Four protons and four neutrons in the 0f7/2 shell with pairing and a hexadecapole force: bounds on the lowest I = 11, T = 0 level

Four protons and four neutrons occupy one j = 7/2 orbit, a finite basis of 16 states, as in the simplest model of ⁴⁸Cr on a ⁴⁰Ca core. In MeV,
H = −1.5 n₀ − 0.37 n₁ + 0.33 n₂ + 0.44 n₃ − 0.11 n₄ − 0.45 n₅ + 0.33 n₆ − 0.07 n₇,
where n_J counts the pairs of angular momentum J = 0, …, 7 (isospin 1 for even J, 0 for odd). The pair energies are those of a hexadecapole–hexadecapole attraction, rounded, with a further 0.5 MeV of attraction for J = 0. Bound E, the lowest of the four levels with total spin I = 11 and isospin T = 0.

Bounds are rounded outwards (lower ones down, upper ones up), and the certificate's collected terms down. Gaps and percentages come from the printed numbers.

⟨H⟩ depends only on the mean n_J ≥ 0, so minimizing it under any conditions that every state obeys bounds E from below. There are 8·7/2 = 28 pairs, so E ≥ 28·(−1.5) = −42. Written as a sum over pairs, T² fixes Y = n₀ + n₂ + n₄ + n₆ at T(T + 1)/2 + 3·8·6/8 = 18. Likewise I² fixes X = 2 n₁ + 6 n₂ + 12 n₃ + 20 n₄ + 30 n₅ + 42 n₆ + 56 n₇ at I(I + 1) + 8·6·j(j + 1) = 132 + 756 = 888. These sum rules give −13.41, at n₀ = 214/21, n₆ = 164/21 and n₇ = 10.

The square of the rank-k multipole operator (k = 2, …, 7) can't be negative. Recoupled into pairs, it is G_k = 8 + 2 Σ R_k(J) n_J ≥ 0, with R_k(J) = −8(−1)^J{7/2 7/2 J; 7/2 7/2 k} (a 6j symbol). The isovector one (k ≥ 1) is G′_k = 24 + 2 (Σ_(J even) − 3 Σ_(J odd)) R_k(J) n_J ≥ 0. The SO(5) quasi-spin Casimir gives n₀ = [(8 − v)(14 − v)/4 + t(t + 1)]/8 at seniority v and reduced isospin t. State counting allows (v, t) = (6, 1) and (8, 0), with n₀ = 3/4 and 0, so n₀ ≤ 3/4.

Of these 14 inequalities the minimum violates six. Each step imposes the violated one that raises the bound most. Only the closest runners-up are named, and bounds come from the unrounded minima.
1. Imposing n₀ ≤ 3/4 gives E ≥ −3.98, at n₀ = 3/4, n₄ = 69/4, n₅ = 17/26 and n₇ = 243/26. In its place, G₇ (which was −12) would give −7.23, G₅ (which was −14) would give −7.49 and G′₁ (which was −38) would give −9.10.
2. G₅ = 8 − (6006 n₀ + 286 n₁ − 3146 n₂ + 78 n₃ + 2678 n₄ − 2178 n₅ + 742 n₆ − 98 n₇)/3003 is −8.10 there. Imposing G₅ ≥ 0 gives E ≥ −3.20, at n₀ = 3/4, n₄ ≈ 10.67, n₅ ≈ 6.23, n₆ = 507/77 and n₇ ≈ 3.77. In its place, G′₁ (which was −34) would give −3.27, G₆ (which was −1.8) would give −3.72 and G′₂ (which was −10) would give −3.74.
3. G₂ = 8 + (210 n₀ + 170 n₁ + 98 n₂ + 10 n₃ − 70 n₄ − 110 n₅ − 70 n₆ + 98 n₇)/105 is −5.0 there. Imposing G₂ ≥ 0 gives E ≥ −2.68, at n₀ = 3/4, n₂ ≈ 1.041, n₄ ≈ 10.950, n₅ ≈ 4.543, n₆ ≈ 5.259 and n₇ ≈ 5.457. In its place, G′₅ (which was −2.6) would give −2.91.
4. G′₁ = 24 − (126 n₀ − 354 n₁ + 102 n₂ − 234 n₃ + 46 n₄ − 18 n₅ − 42 n₆ + 294 n₇)/63 is −7.84 there. Imposing G′₁ ≥ 0 gives E ≥ −2.46, at n₀ = 3/4, n₁ ≈ 0.602, n₂ ≈ 0.707, n₄ ≈ 10.09, n₅ ≈ 4.48, n₆ ≈ 6.45 and n₇ ≈ 4.92.
Now all 14 hold. For a certificate, subtract the conditions with rounded multipliers, collect terms, and give all 28 pairs the lowest coefficient:
H ≥ H − 1.329 (3/4 − n₀) − 0.1939 G₅ − 0.1652 G₂ − 0.02805 G′₁ − 0.7445 (Y − 18) − 0.01254 (X − 888)
≥ 19.9937 − 0.8020 n₀ − 0.8017 n₁ − 0.8017 n₂ + 0.1746 n₃ − 0.8018 n₄ − 0.8018 n₅ − 0.8019 n₆ − 0.8019 n₇
≥ 19.9937 − 28·0.8020 ≥ −2.47. The unrounded certificate, which isn't printed, proves the stronger −2.46.
Leaving out one group at a time, the linear program falls to −4.61 without seniority, to −2.86 without the even-rank G_k, to −2.86 without the odd-rank G_k and to −2.68 without the G′_k.

Trial states in this sector bound E from above. One of greatest G₂, with n_J ≈ 0.75, 0.61, 2.78, 1.55, 6.03, 2.43, 8.45, 5.42, gives E ≤ 0.90. The best I = 11, T = 0 vector in 32 determinants (30 ms), with n_J ≈ 0.75, 0.79, 2.56, 1.10, 5.62, 3.45, 9.07, 4.66, gives E ≤ 0.41. The best vector's excess of 2.88 MeV over −2.47 comes from the certificate's terms (multiplier times value in the unrounded state), led by 0.9766·1.10 for n₃ (37%), 0.1939·4.48 for G₅ (30%), 0.1652·4.22 for G₂ (24%) and 0.02805·8.06 for G′₁ (8%). The other 1% is rounding and smaller terms.

For O of the form a†a†a† (T1) or a†a†a (T2), the three-body terms of O†O + OO† ≥ 0 cancel, which leaves 37 matrix conditions on the n_J, of size ≤ 8. Step 4 violates 16, above all T2 at rank 5/2 and isospin 1/2. That one implies 5 n₀ + 109 n₁ + 56 n₂ + 154 n₃ − 29 n₄ − 23 n₅ − n₆ + n₇ ≥ 0, where step 4 has −288, and this cut alone gives −1.47. With all 37, a minimum (uncertified) has n_J ≈ 0.75, 0.94, 1.97, 0.63, 6.81, 3.76, 8.47, 4.68.
conditions | E ≥ | gap | time
sum rules | −13.41 | 712% | <1 ms
linear program | −2.46 | 148% | 2 ms
+ T1 | −0.58 | 51% | 10 ms
+ T2 | −0.52 | 48% | 30 ms
Gaps to the upper bound are shares of the 1.94 MeV spread of the pair energies. So −0.52 ≤ E ≤ 0.41 MeV, with the lower bound from the T2 row, whose own certificate isn't printed.

Nearby spins have these numbers of levels, two lower bounds and upper bound.
I | levels | linear program | + T1, T2 | E ≤
7 | 11 | −4.02 | −2.12 | −0.47
8 | 14 | −4.49 | −2.64 | −1.78
9 | 8 | −3.65 | −1.67 | −0.40
10 | 9 | −3.40 | −1.37 | −0.32
11 | 4 | −2.46 | −0.52 | 0.41
12 | 5 | −2.83 | −0.63 | 0.14
13 | 2 | −1.83 | 0.23 | 1.15
14 | 2 | −1.48 | 0.73 | 1.23
A further trial vector, of unrestricted spin, puts the lowest T = 0 level at or below −4.37. Run on all 16 possible spins, listed or not, the linear program leaves I = 0, 2, 3, 4, 5, 6 or 8 for it, the least bound among the rest being −4.09 at I = 1. Adding T1 and T2 proves that I = 0, the least bound among the rest being −4.09 at I = 1, where only the linear program was run.